The Hartree–Fock weight in AuCN, from energy moments

AuCN is linear, in the order Au–C–N along z. It has Au–C = 1.94 Å and C–N = 1.16 Å. Ĥ is the Coulomb Hamiltonian of 10 electrons (22 more are frozen) in 9 orbitals: 1δ⁴ 3π⁴ 8σ² of Hartree–Fock (RHF) in def2-TZVP (whose core potential replaces a further 60 electrons, not counted in the labels), and the span of their 4 most occupied MP2 natural virtuals. Its rounded integrals define a finite-basis problem, not the continuum one. Energies are in mEh, with totals counted from E(RHF) = −227.125 Eh. The Fock levels are 1δ −523, 3π −429, 8σ −429, 4π 345 and 5π 695. Percentages are uncertified weights of vectors in excitations i → a of the RHF determinant (only the largest are listed).

ψ is the lowest of 1374 ¹A₁ states (in C₂v), with energy E₀. Bound w = |⟨Φ|ψ⟩|², for the RHF determinant Φ, from its Lanczos coefficients a_k (diagonal) and b_k, which encode its energy moments, and a sharp floor under the second level. Bounds are rounded outwards. Widths are taken from the printed bounds; other table entries, intermediate steps and diagnostics use unrounded values.

As exceptions, (V/D)², the share of the variance and the share of the slack come from the printed numbers.

The second ¹A₁ level (97% 3π → 4π), rounded down, is β = 339. A verified Cholesky factorization of Ĥ − β plus a rank-one term proves that only ψ lies below it (this step needs the whole matrix, and is not timed below). So w is Φ's whole weight below 339. These are the heaviest excitations in ψ, each with the norm V and mean energy D of its part of ĤΦ, and the first-order weight (V/D)² (all uncertified):
excitation | coupling V | energy D | (V/D)² | weight in ψ
3π² → 4π² | 273 | 1298 | 0.044 | 0.042
3π² → 4π 5π | 94 | 1572 | 0.0036 | 0.0034
1δ 8σ → 5π² | 85 | 1671 | 0.0026 | 0.0025
8σ² → 5π² | 75 | 1696 | 0.0020 | 0.0018
1δ² → 5π² | 74 | 1840 | 0.0016 | 0.0015

Their V² make up 94% of the variance, b₁² = 328.07². With a₁ = 0, Cantelli's inequality gives w ≥ 339²/(339² + 328.07²) ≈ 0.516. Next, a₂ = 1421.22, so the Ritz values are 710.61 ∓ √(710.61² + 328.07²) = −72.08 and 1493.30. As E₀ is below the first, averaging (Ĥ − 1493.30)² in Φ gives w ≤ (328.07² + 1493.30²)/1565.38² ≈ 0.954 (Gauss). For the other side, the pivots of the Lanczos matrix minus β start from d₁ = −339, with d₂ = 1421.22 − 339 + 328.07²/339 = 1399.7. Closing the chain with a* = β + b₂²/d₂ = 339 + 443.29²/1399.7 = 479.4 makes β an eigenvalue, with the levels −92, 339 and 1653.6 (Gauss–Radau) and the lowest eigenvector (1, −0.2806, 0.2176). No spectrum with these moments has less weight below β (Chebyshev–Markov–Stieltjes), so w ≥ 1/(1 + 0.2806² + 0.2176²) ≈ 0.888.

Repeating this for 7 steps (9 ms to find a_k and b_k), the lowest levels also enclose E₀ (Lehmann, Ritz). The last column uses the uncertified w = 0.94463:
k | a_k | b_k | d_k | a* | E₀ ≥ | E₀ ≤ | w ≥ | w ≤ | width/(1 − w)
1 | 0 | 328 | −339 | 22 | −317.5 | 0 | 0.516 | 1 | 8.7
2 | 1421 | 443 | 1400 | 479 | −92.1 | −72.0 | 0.888 | 0.954 | 1.2
3 | 2277 | 865 | 1798 | 755 | −78.9 | −76.1 | 0.935 | 0.948 | 0.23
4 | 2419 | 1066 | 1663 | 1023 | −77.33 | −76.75 | 0.9425 | 0.9456 | 0.056
5 | 2653 | 1429 | 1630 | 1592 | −77.09 | −76.90 | 0.9438 | 0.9450 | 0.022
6 | 3302 | 1342 | 1710 | 1391 | −77.015 | −76.957 | 0.94431 | 0.94473 | 0.0076
7 | 3820 | 1336 | 2429 | 1073 | −76.984 | −76.971 | 0.94454 | 0.94465 | 0.0020

At k = 3, 74% of the slack is in the lower bound, whose spectrum puts 0.017 at 339. The true second level has no weight, and the heaviest excited levels have 0.0037 at 628 (81% 3π² → 4π²), 0.030 at 1242 (75% 3π² → 4π²) and 0.0051 at 1467 (73% 3π² → 4π 5π), uncertified. Lowering β to 131 or 6 would leave w ≥ 0.911 or 0.783. Knowing E₀ = −76.97 would give Eckart's w ≥ 339/415.97 ≈ 0.814, and Gordon's w ≤ 1/(1 + (76.97/328.07)²) ≈ 0.948, and then [0.9369, 0.9454] at k = 2, [0.9434, 0.9449] at k = 3 and [0.94436, 0.94468] at k = 4.